Temple's inequality for the three-state quantum Potts model on an open chain of four sites

The bonds ⟨ij⟩ are 1–2, 2–3, 3–4. Each site has one of three colours. A bond with equal colours has energy J, and each change of one site's colour has amplitude −h. Enclose the lowest eigenvalue E₀ for
  (a) J = 6 on 2–3 and −1 elsewhere; h = 2 on sites 1, 4 and 3 elsewhere
  (b) J = 4; h = 1

Bounds on energies and overlaps are rounded outwards (lower ones down, upper ones up). Percentages come from the rounded numbers as printed.

(a) No off-diagonal element is positive, so by Perron–Frobenius some ground state is nonnegative and has every symmetry. Up to the site permutation (1 4)(2 3), and renaming the colours, the amplitudes (with their weights) are ψ₁ on AAAA (3), ψ₂ on AAAB (12), ψ₃ on AABA (12), ψ₄ on AABB (6), ψ₅ on AABC (12), ψ₆ on ABAB (6), ψ₇ on ABAC (12), ψ₈ on ABBA (6), ψ₉ on ABBC (6), ψ₁₀ on ABCA (6). The weight w counts the configurations that share an amplitude. H is symmetric for the squared norm Σ wψ², and ⟨H⟩ = Σ wψ(Hψ)/Σ wψ². On the amplitudes, H acts as
  (Hψ)₁ = 4ψ₁ − 8ψ₂ − 12ψ₃
  (Hψ)₂ = −2ψ₁ + 3ψ₂ − 3ψ₄ − 3ψ₅ − 3ψ₆ − 3ψ₇ − 2ψ₈ − 2ψ₉
  (Hψ)₃ = −3ψ₁ − 4ψ₃ − 2ψ₄ − 2ψ₅ − 2ψ₆ − 2ψ₇ − 3ψ₈ − 3ψ₁₀
  (Hψ)₄ = −6ψ₂ − 4ψ₃ − 2ψ₄ − 10ψ₅
  (Hψ)₅ = −3ψ₂ − 2ψ₃ − 5ψ₄ − ψ₅ − 5ψ₇ − 3ψ₉ − 2ψ₁₀
  (Hψ)₆ = −6ψ₂ − 4ψ₃ − 10ψ₇
  (Hψ)₇ = −3ψ₂ − 2ψ₃ − 5ψ₅ − 5ψ₆ − 3ψ₉ − 2ψ₁₀
  (Hψ)₈ = −4ψ₂ − 6ψ₃ + 6ψ₈ − 4ψ₉ − 6ψ₁₀
  (Hψ)₉ = −4ψ₂ − 6ψ₅ − 6ψ₇ − 4ψ₈ + 6ψ₉
  (Hψ)₁₀ = −6ψ₃ − 4ψ₅ − 4ψ₇ − 6ψ₈

Delete row and column 5. What is left maps (4, 3, 5, 3, 5, 4, 4, 3, 5) to (−68, −49, −83, −44, −78, −63, −60, −34, −70), so none of its levels is below the smallest entry-by-entry ratio of the second vector to the first (Barta). By interlacing, the second level of these equations is at least β = −17. Then ⟨(H − E₀)(H − β)⟩ ≥ 0 gives E₀ ≥ ⟨H⟩ − σ²/(β − ⟨H⟩), for a state of variance σ² with ⟨H⟩ < β (Temple), while E₀ ≤ ⟨H⟩.

ψ = (2, 2, 3, 3, 3, 3, 3, 2, 2, 3) has Hψ = (−44, −42, −57, −60, −57, −54, −54, −40, −40, −54), and
  ⟨ψ|ψ⟩ = 12 + 48 + 108 + 54 + 108 + 54 + 108 + 24 + 24 + 54 = 594
  ⟨ψ|Hψ⟩ = −264 − 1008 − 2052 − 1080 − 2052 − 972 − 1944 − 480 − 480 − 972 = −11304
  ⟨Hψ|Hψ⟩ = 5808 + 21168 + 38988 + 21600 + 38988 + 17496 + 34992 + 9600 + 9600 + 17496 = 215736
So ⟨H⟩ = −11304/594 = −628/33 ≤ −19.0303 and σ² = 215736/594 − (11304/594)² ≈ 1.0395. In terms of the three sums, Temple's bound is (β⟨ψ|Hψ⟩ − ⟨Hψ|Hψ⟩)/(β⟨ψ|ψ⟩ − ⟨ψ|Hψ⟩), so E₀ ≥ [−17·(−11304) − 215736]/[−17·594 + 11304] = −3928/201 ≥ −19.5423.

ψ = (11, 11, 15, 16, 15, 14, 14, 10, 10, 14) has Hψ = (−224, −206, −283, −308, −286, −266, −266, −198, −198, −266), and
  ⟨ψ|ψ⟩ = 363 + 1452 + 2700 + 1536 + 2700 + 1176 + 2352 + 600 + 600 + 1176 = 14655
  ⟨ψ|Hψ⟩ = −7392 − 27192 − 50940 − 29568 − 51480 − 22344 − 44688 − 11880 − 11880 − 22344 = −279708
  ⟨Hψ|Hψ⟩ = 150528 + 509232 + 961068 + 569184 + 981552 + 424536 + 849072 + 235224 + 235224 + 424536 = 5340156
So ⟨H⟩ = −279708/14655 ≤ −19.0861 and σ² = 5340156/14655 − (279708/14655)² ≈ 0.1091. Then E₀ ≥ [−17·(−279708) − 5340156]/[−17·14655 + 279708] ≥ −19.1385. This state's squared overlap with the ground state is at least (β − ⟨H⟩)/(β − E₀) (Eckart), and so by the lower bound at least 0.975.

Hence −19.1385 ≤ E₀ ≤ −19.0861, a gap of 0.31% of the trial energy's depth below the best unsymmetrized configuration (at −2). Numerically (uncertified) E₀ ≈ −19.0902, so the lower bound has 92% of the slack.

(b) Now
  (Hψ)₁ = 12ψ₁ − 4ψ₂ − 4ψ₃
  (Hψ)₂ = −ψ₁ + 7ψ₂ − ψ₄ − ψ₅ − ψ₆ − ψ₇ − ψ₈ − ψ₉
  (Hψ)₃ = −ψ₁ + 3ψ₃ − ψ₄ − ψ₅ − ψ₆ − ψ₇ − ψ₈ − ψ₁₀
  (Hψ)₄ = −2ψ₂ − 2ψ₃ + 8ψ₄ − 4ψ₅
  (Hψ)₅ = −ψ₂ − ψ₃ − 2ψ₄ + 4ψ₅ − 2ψ₇ − ψ₉ − ψ₁₀
  (Hψ)₆ = −2ψ₂ − 2ψ₃ − 4ψ₇
  (Hψ)₇ = −ψ₂ − ψ₃ − 2ψ₅ − 2ψ₆ − ψ₉ − ψ₁₀
  (Hψ)₈ = −2ψ₂ − 2ψ₃ + 4ψ₈ − 2ψ₉ − 2ψ₁₀
  (Hψ)₉ = −2ψ₂ − 2ψ₅ − 2ψ₇ − 2ψ₈ + 4ψ₉
  (Hψ)₁₀ = −2ψ₃ − 2ψ₅ − 2ψ₇ − 2ψ₈

Delete row and column 7. What is left maps (1, 1, 2, 2, 2, 2, 2, 2, 3) to (0, −4, −6, 2, −4, −6, −8, −2, −12), so β = −4.

ψ = (1, 1, 2, 1, 2, 4, 4, 2, 2, 4) has Hψ = (0, −9, −12, −6, −11, −22, −21, −10, −10, −20), and
  ⟨ψ|ψ⟩ = 3 + 12 + 48 + 6 + 48 + 96 + 192 + 24 + 24 + 96 = 549
  ⟨ψ|Hψ⟩ = −108 − 288 − 36 − 264 − 528 − 1008 − 120 − 120 − 480 = −2952
  ⟨Hψ|Hψ⟩ = 972 + 1728 + 216 + 1452 + 2904 + 5292 + 600 + 600 + 2400 = 16164
So ⟨H⟩ = −2952/549 = −328/61 ≤ −5.3770 and σ² = 16164/549 − (2952/549)² ≈ 0.5300. Then E₀ ≥ [−4·(−2952) − 16164]/[−4·549 + 2952] = −121/21 ≥ −5.7620.

ψ = (3, 5, 8, 4, 8, 16, 15, 7, 7, 14) has Hψ = (−16, −25, −43, −26, −40, −86, −82, −40, −42, −76), and
  ⟨ψ|ψ⟩ = 27 + 300 + 768 + 96 + 768 + 1536 + 2700 + 294 + 294 + 1176 = 7959
  ⟨ψ|Hψ⟩ = −144 − 1500 − 4128 − 624 − 3840 − 8256 − 14760 − 1680 − 1764 − 6384 = −43080
  ⟨Hψ|Hψ⟩ = 768 + 7500 + 22188 + 4056 + 19200 + 44376 + 80688 + 9600 + 10584 + 34656 = 233616
So ⟨H⟩ = −43080/7959 ≤ −5.4127 and σ² = 233616/7959 − (43080/7959)² ≈ 0.0547. Then E₀ ≥ [−4·(−43080) − 233616]/[−4·7959 + 43080] = −5108/937 ≥ −5.4515. This state's squared overlap with the ground state is at least 0.973.

Hence −5.4515 ≤ E₀ ≤ −5.4127, a gap of 0.72% of the trial energy's depth below the best unsymmetrized configuration (at 0). Numerically E₀ ≈ −5.4171, so the lower bound has 89% of the slack.